The first electron miniband of a GaAs/AlGaAs superlattice with five layers in 11.5 nm

At zero in-plane momentum, an electron's envelope u(z) has H = −(d/dz) p (d/dz) + V, with p = (38.1/m) meV nm² for a relative mass m. These model layers repeat without end:

layer | material | d (nm) | V (meV) | m
1 | Al0.4Ga0.6As | 2.5 | 330 | 0.1
2 | GaAs | 3 | 0 | 0.067
3 | Al0.1Ga0.9As | 2.5 | 85 | 0.075
4 | Al0.4Ga0.6As | 1.5 | 330 | 0.1
5 | GaAs | 2 | 0 | 0.067

Enclose miniband 1 for all Bloch vectors, in meV.

All bounds are rounded outwards (lower ones down, upper ones up). Widths, gaps and percentages come from the printed bounds.

A free (Neumann) cut lets u jump, so it can only lower the levels. A hard (Dirichlet) one forces u = 0, and can only raise them. Neither leaves any dependence on the Bloch vector. Cutting all five interfaces leaves boxes with levels V + p(jπ/d)², from j = 0 if free and j = 1 if hard. Here p ≈ 381.0, 568.7, 508.0, 381.0, 568.7 and pπ²/d² ≈ 601.7, 623.6, 802.2, 1671, 1403. Rounded outwards, the free levels start 0, 0 and the hard ones 624, 888.

Cutting through the middles of layers 1 and 4 leaves two wells.

between layers | lowest free levels ≥ | lowest hard levels ≤
1 and 4 | 87.3, 265.9 | 119.4, 416.0
4 and 1 | 143.3 | 320.3

Sorted, these put miniband 1 in [87.3, 119.4] and miniband 2 above 143.3, which proves a gap between them.

Each level is certified by a count. A layer's solution with end values u and w gives ⟨H − E⟩ = a(u² + w²) − 2buw, where q = √(|E − V|/p), a = pq cot qd and b = pq/sin qd (hyperbolic if E < V). Adding these forms gives an exact Schur complement, a cyclic matrix in which neighbouring interfaces couple by −b (the last by +b if u is antiperiodic). So the levels below E number Σ ⌊qd/π⌋, over layers with E > V, plus that matrix's negative pivots (Wittrick–Williams).

By Floquet theory the bottom of miniband 1 is the first periodic level. At E = 95.3, with p and q unrounded in the later columns:

layer | E − V | q | qd | a | b
1 | −234.7 | 0.7849 | 1.962 | 311.09 | 85.76
2 | 95.3 | 0.4094 | 1.228 | 83.05 | 247.16
3 | 10.3 | 0.1424 | 0.356 | 194.54 | 207.56
4 | −234.7 | 0.7849 | 1.177 | 361.76 | 203.60
5 | 95.3 | 0.4094 | 0.819 | 217.76 | 318.77

From the interface before layer 1, the diagonal is 528.85, 394.14, 277.59, 556.30, 579.52 and the corner entry −318.77. These rounded entries have pivots 529, 380, 117, 188, 1.8, of the same signs as the exact ones, so the count is 0 + 0 = 0 and the bottom is above 95.3.

The top of miniband 1 is the first antiperiodic level. At E = 102.8:

layer | E − V | q | qd | a | b
1 | −227.2 | 0.7722 | 1.931 | 306.87 | 87.20
2 | 102.8 | 0.4252 | 1.276 | 73.54 | 252.72
3 | 17.8 | 0.1872 | 0.468 | 188.15 | 210.81
4 | −227.2 | 0.7722 | 1.158 | 358.58 | 204.99
5 | 102.8 | 0.4252 | 0.850 | 212.25 | 321.72

From the interface before layer 1, the diagonal is 519.12, 380.41, 261.69, 546.73, 570.83 and the corner entry 321.72. These rounded entries have pivots 519, 366, 87.1, 36.4, −13.7, of the same signs as the exact ones, so the count is 0 + 1 = 1 and the top is below 102.8.

Bisecting on the same count gives the levels for each choice of cut:

cut at | bottom ≥ | top ≤ | excess over the last row's width | time
every interface | 0 | 624 | 8332% | –
every barrier | 87.3 | 119.4 | 334% | 0.1 s
middle of layer 1 only | 91.7 | 108.4 | 126% | 65 ms on average
middle of layer 2 only | 76 | 179 | 1292% | –
middle of layer 3 only | 71.8 | 153.6 | 1005% | –
middle of layer 4 only | 93.0 | 108.3 | 107% | –
middle of layer 5 only | 95.12 | 102.97 | 6.1% | –
no cut | 95.34 | 102.74 | – | 67 ms

The free cut in layer 1 loses about 3.6 at the bottom. Adding γu² just after it and subtracting γu² just before it changes nothing in the uncut crystal, but makes the bound 94.30 at γ = 71, 95.34 at γ = 140 and 44.61 at γ = 290 meV nm. These γ are chosen from the uncut crystal's edge state, as about half, once and twice its p(du/dz)/u ≈ 143 there.

With no cut, the bottom is also at most 95.35 and the top at least 102.73, so the width lies in [7.38, 7.40]. Miniband 2 starts in [185.26, 185.27], so the gap above lies in [82.52, 82.54].